The first gap of a non-separable two-dimensional optical lattice, without searching the zone

An atom in the infinite continuum has H = −(∂x² + ∂y²) + V, of period 2π in each coordinate, with

V = −1.5 C₁ − 2.5 C₂ + 0.5 C₃
C₁ = cos x
C₂ = cos y
C₃ = cos 2x cos y

All quantities are dimensionless, and Eₙ(k) is the nth Bloch level. Bound Δ = min E₂(k) − max E₁(k).

Bounds are rounded outwards (lower ones down, upper ones up). Percentages and bounds on Δ come from the printed numbers.

First compare with separable potentials. For factors in [−1, 1], a product falls short of 1 by at most the sum of their shortfalls, and is at most the mean of their squares. Both bounds are exact at the origin:

−1 + cos 2x + cos y ≤ C₃ ≤ 1/2 + (1/4) cos 4x + (1/4) cos 2y
V ≥ V₋ = −0.5 − 1.5 cos x + 0.5 cos 2x − 2 cos y
V ≤ V₊ = 0.25 − 1.5 cos x + 0.125 cos 4x − 2.5 cos y + 0.125 cos 2y

Their bands are sums of one-dimensional bands, whose edges are periodic or antiperiodic levels. Leaving out the constants:

axis | V₋: band 1 starts above | V₋: band 2 starts above | V₊: band 1 ends below
x | −0.609 | 0.441 | −0.695
y | −1.071 | 0.579 | −1.402

So E₁ ≤ 0.25 − 0.695 − 1.402 = −1.847 and, exciting along x, E₂ ≥ −0.5 + 0.441 − 1.071 = −1.13. That proves Δ ≥ 0.717.

Next put walls at x, y = ±π. Every Bloch state is allowed by free (Neumann) walls, and every state within hard (Dirichlet) walls obeys any Bloch condition. So at all k, E₂ is at least the second free level N₂, and E₁ at most the first hard level D₁. The box's states separate by parity. Term by term V ≥ −(1.5×1 + 2.5×1 + 0.5×1) = −4.5, and subdividing the cell proves V ≥ v = −3.57.

The factor cosⁿ(x/2) vanishes on the walls, and has ⟨−∂x²⟩ = n²/(8n − 4) and ⟨cos hx⟩ = n!²/[(n − h)!(n + h)!]. The product with n = 2 and 3 has kinetic energy 1/3 + 9/20, and ⟨C₁⟩ = 2/3, ⟨C₂⟩ = 3/4 and ⟨C₃⟩ = 1/8. So D₁ ≤ −2.029, which with the bound from V₋ gives Δ ≥ 0.899.

N₂ is the least of the second all-even free level and the other parities' lowest ones. To see how one is bounded, take the lowest that is odd only in x.

function | kinetic energy t | mean square
f₁ = sin(x/2) | 0.25 | 1/2
f₂ = sin(x/2) cos y | 1.25 | 1/4
f₃ = sin(3x/2) | 2.25 | 1/2
f₄ = sin(3x/2) cos y | 3.25 | 1/4
f₅ = sin(x/2) cos 2y | 4.25 | 1/4
f₆ = sin(5x/2) | 6.25 | 1/2
f₇ = sin(3x/2) cos 2y | 6.25 | 1/4
f₈ = sin(5x/2) cos y | 7.25 | 1/4
f₉ = sin(5x/2) cos 2y | 10.25 | 1/4

C₁f₁ = −(1/2) f₁ + (1/2) f₃
C₂f₁ = f₂
C₃f₁ = −(1/2) f₄ + (1/2) f₈
Vf₁ = 0.75 f₁ − 2.5 f₂ − 0.75 f₃ − 0.25 f₄ + 0.25 f₈
C₁f₂ = −(1/2) f₂ + (1/2) f₄
C₂f₂ = (1/2) f₁ + (1/2) f₅
C₃f₂ = −(1/4) f₃ + (1/4) f₆ − (1/4) f₇ + (1/4) f₉
Vf₂ = −1.25 f₁ + 0.75 f₂ − 0.125 f₃ − 0.75 f₄ − 1.25 f₅ + 0.125 f₆ − 0.125 f₇ + 0.125 f₉

Orthogonal to f₁ and f₂, H ≥ t + v ≥ 2.25 − 3.57 = −1.32. So E = −1.82 is a lower bound if the Schur complement of H − E on f₁ and f₂ is nonnegative. Each other function lowers that by at most the product of its couplings over t + v − E, which leaves 1/2 × [[a, b], [b, c]], with
a = 2.82 − 0.5625/0.5 − 0.03125/1.5 − 0.03125/5.5 ≥ 1.668
c = 1.91 − 0.015625/0.5 − 0.28125/1.5 − 0.78125/2.5 − 0.0234375/4.5 − 0.0078125/8.5 ≥ 1.372
|b| = |−1.25 − 0.09375/0.5 − 0.09375/1.5| ≤ 1.5
As a > 0 and ac ≥ b², this level is at least −1.82. That is no better than the −1.13 from V₋.

In large bases of sines and cosines, Ritz's method and a Schur complement, with V ≥ −3.57 on the omitted functions, give:

walls | first function | its energy | lowest level | second level
free | 1 | 0 | [−2.078, −2.077] | [0.106, 0.107]
free | sin(y/2) | 1.5 | [−0.215, −0.214] | –
free | sin(x/2) | 1 | [−0.96487, −0.96486] | –
free | sin(x/2) sin(y/2) | 2.5 | [1.039, 1.040] | –
hard | cos(x/2) cos(y/2) | −1.5 | [−2.05749, −2.05748] | –

So N₂ ≥ −0.96487, from the sin(x/2) level, D₁ ≤ −2.05748, and Δ ≥ 1.09261. Conversely, E₂ ≤ −0.96486 at k = (1/2, 0) and E₁ ≥ −2.05749 at (1/2, 1/2), so Δ ≤ 1.09263. Reflected in the walls, a box's states are Bloch states, and here the walls lose nothing within the precision. Smaller bases, with at least one function for each level, fall short of that upper bound on Δ as follows.

kinetic energy up to | free functions | N₂ ≥ | D₁ ≤ | Δ ≥ | relative shortfall | time
1 | 6 | −3.14 | −1.49 | −1.65 | 251% | 7 ms
2.5 | 13 | −1.86 | −2.01 | 0.15 | 86% | 18 ms
5 | 22 | −1.014 | −2.036 | 1.022 | 6.5% | 8 ms
10 | 39 | −0.9656 | −2.0568 | 1.0912 | 0.13% | 8 ms
20 | 71 | −0.96487 | −2.05748 | 1.09261 | 0.0018% | 9 ms

Moving one pair of walls to 0 and 2π gives N₂ ≥ −2.061 and D₁ ≤ −0.962 for x; N₂ ≥ −2.075 and D₁ ≤ −0.201 for y. Each of these fails to separate the bands.